Bounds on the magnetization curve of the spin-1/2 Heisenberg antiferromagnet on a bond-depleted body-centred cubic lattice, J = (1, 1/2)

Spins 1/2 sit on an infinite body-centred cubic lattice with 1/3 of its bonds removed. Its 3D cell has three sites (A, B1, B2), and B1(−1,0,0) is B1 shifted by (−1,0,0) cells. Each cell's eight bonds form two symmetry classes:
class 1, J₁ = 1: A–B1, A–B1(−1,0,0), A–B1(0,1,0), A–B2, A–B2(1,0,0), A–B2(0,−1,0) (making sheets)
class 2, J₂ = 1/2: B1–B1(0,0,1), B2–B2(0,0,1) (making chains)
H = Σ J Sᵢ·Sⱼ − h Σ Sᶻᵢ counts each bond once, with ħ = 1. Bound the ground-state energy per site e at every h ≥ 0, and the field h* at which all spins become polarized.

Decimal bounds and ranges are rounded outwards (lower ends down, upper ends up). Gaps and the trial energy's size come from the rounded bounds.

Let c₁, c₂ be the mean of ⟨S·S⟩ over each class, and m that of ⟨Sᶻ⟩, which by site letter is m = (1/3)m(A) + (2/3)m(B). Then e = 2c₁ + (1/3)c₂ − hm. A piece with total spin T has Tᶻ ≤ T, so any rising line under its levels, plotted against T, is an operator inequality in Tᶻ. Averaged over the piece's symmetry copies, it holds for these means in any state. S₁, S₂, … are a piece's spins as listed, and a sum of spins shares its letter with its quantum number.

The bond A–B1 has levels −3/4, 1/4 at T = 0, 1, so c₁ ≥ max[−3/4, m(A) + m(B) − 3/4].
The bond B1–B1(0,0,1) likewise gives c₂ ≥ max[−3/4, 2m(B) − 3/4].
(a) On the six-arm star {A, B1, B2, B1(−1,0,0), B1(0,1,0), B2(1,0,0), B2(0,−1,0)}, K = S₂+…+S₇ and T = S₁+K give S₁·K = (1/2)T(T+1) − (1/2)K(K+1) − 3/8. Its lowest level for each T is −1, −3/2, −2, 3/2 at T = 1/2, 3/2, 5/2, 7/2, and Tᶻ averages to m(A) + 6m(B). So
  6c₁ ≥ max[−2, (7/2)m(A) + 21m(B) − 43/4].
(b) On the square {A, A(1,0,0), B1, B2(1,0,0)} (opposite corners first), K = S₁+S₂, L = S₃+S₄ and T = K+L give K·L = (1/2)T(T+1) − (1/2)L(L+1) − (1/2)K(K+1). Its lowest level for each T is −2, −1, 1 at T = 0, 1, 2, and Tᶻ averages to 2m(A) + 2m(B). So
  4c₁ ≥ max[−2, 2m(A) + 2m(B) − 2, 4m(A) + 4m(B) − 3].
(c) On the five-arm star {B1, A, A(1,0,0), A(0,−1,0), B1(0,0,1), B1(0,0,−1)}, K = S₂+…+S₆ and T = S₁+K give S₁·K = (1/2)T(T+1) − (1/2)K(K+1) − 3/8. Its lowest level for each T is −3/4, −5/4, −7/4, 5/4 at T = 0, 1, 2, 3, and Tᶻ averages to 3m(A) + 3m(B). So
  3c₁ + 2c₂ ≥ max[−7/4, 9m(A) + 9m(B) − 31/4].

Minimizing e under these, with c₁ ≤ 1/4, c₂ ≤ 1/4, |m(A)| ≤ 1/2 and |m(B)| ≤ 1/2, gives a broken line:
h | optimal c₁, c₂ | optimal m(A), m(B) | e ≥
0 to 2 | −1/3, −3/8 | 7/48, 3/16 | −19/24 − (25/144)h
2 to 103/34 | −1/3, 7/60 | −1/10, 13/30 | −113/180 − (23/90)h
103/34 to 11/2 | −1/4, 3/28 | 1/14, 3/7 | −13/28 − (13/42)h
above 11/2 | 1/4, 1/4 | 1/2, 1/2 | 7/12 − (1/2)h
As e is concave in h, and its slope is at least −1/2, only the corners need proof, each by a positive combination of the inequalities:
  h = 0: e = (3/2)c₁ + (1/6)(3c₁ + 2c₂) ≥ −1/2 − 7/24 = −19/24
  h = 2: e = (1/3)(c₂ − 2m(B)) + (2/3)c₁ + (2/3)(2c₁ − m(A) − m(B)) ≥ −1/4 − 2/9 − 2/3 = −41/36
  h = 103/34: e = (1/3)(c₂ − 2m(B)) + (1/102)(12c₁ − 7m(A) − 42m(B)) + (16/17)(2c₁ − m(A) − m(B)) ≥ −1/4 − 43/204 − 16/17 = −143/102
  h = 11/2: e = (8/5)(c₁ − m(A) − m(B)) + (1/3)(c₂ − 2m(B)) + (1/30)(12c₁ − 7m(A) − 42m(B)) ≥ −6/5 − 1/4 − 43/60 = −13/6

Trial states give upper bounds. In the cone state the spins have azimuth 0° at A, 180° at B1, 180° at B2, advancing by 0°, 0° and 180° per cell along the axes, and one polar angle θ. So e ≤ −(7/12) sin²θ + (7/12) cos²θ − (1/2)h cos θ, which is least at cos θ = (3/14)h, up to 1.
State 1 has all spins up: c₁ = 1/4, c₂ = 1/4 and m = 1/2, so e ≤ 7/12 − (1/2)h.

The pieces are added one at a time below. Gaps are relative to 0.583, the size of the trial energy at h = 0. The last column is what the inequalities allow once e is at most the trial energy, before that is rounded.
h | e ≥ from bonds | with (a) | with (b) | with (c) | e ≤ | gap | m over its saturated value
0 | −1.750 | −0.917 | −0.917 | −0.792 | −0.583 (cone) | 36% | ≤ 0.55
1 | −1.750 | −1.056 | −1.028 | −0.966 | −0.636 (cone) | 57% | ≤ 0.68
2 | −1.750 | −1.195 | −1.139 | −1.139 | −0.797 (cone) | 59% | ≤ 0.79
3 | −1.917 | −1.473 | −1.395 | −1.395 | −1.065 (cone) | 57% | 0.18 to 0.89
4 | −2.084 | −1.750 | −1.703 | −1.703 | −1.440 (cone) | 45% | 0.32 to 0.97
5 | −2.250 | −2.028 | −2.012 | −2.012 | −1.916 (state 1) | 16% | 0.52 to 1.00

Above h = 11/2 the lower bound equals the polarized state's energy, so h* ≤ 11/2. The cone is lower than that state up to h = 14/3. Small tilts εu, with u = 3, −2, −2 on A, B1, B2 and reversed with each step along the third axis, do better. As Σ(uᵢ − uⱼ)² is 150 and 32 by class, they change a cell's energy by ε²/2 times hΣSᵢuᵢ² − ΣJSᵢSⱼ(uᵢ − uⱼ)² = (17/2)h − 83/2, which is negative for h < 83/17. So 4.882 ≤ h* ≤ 5.500.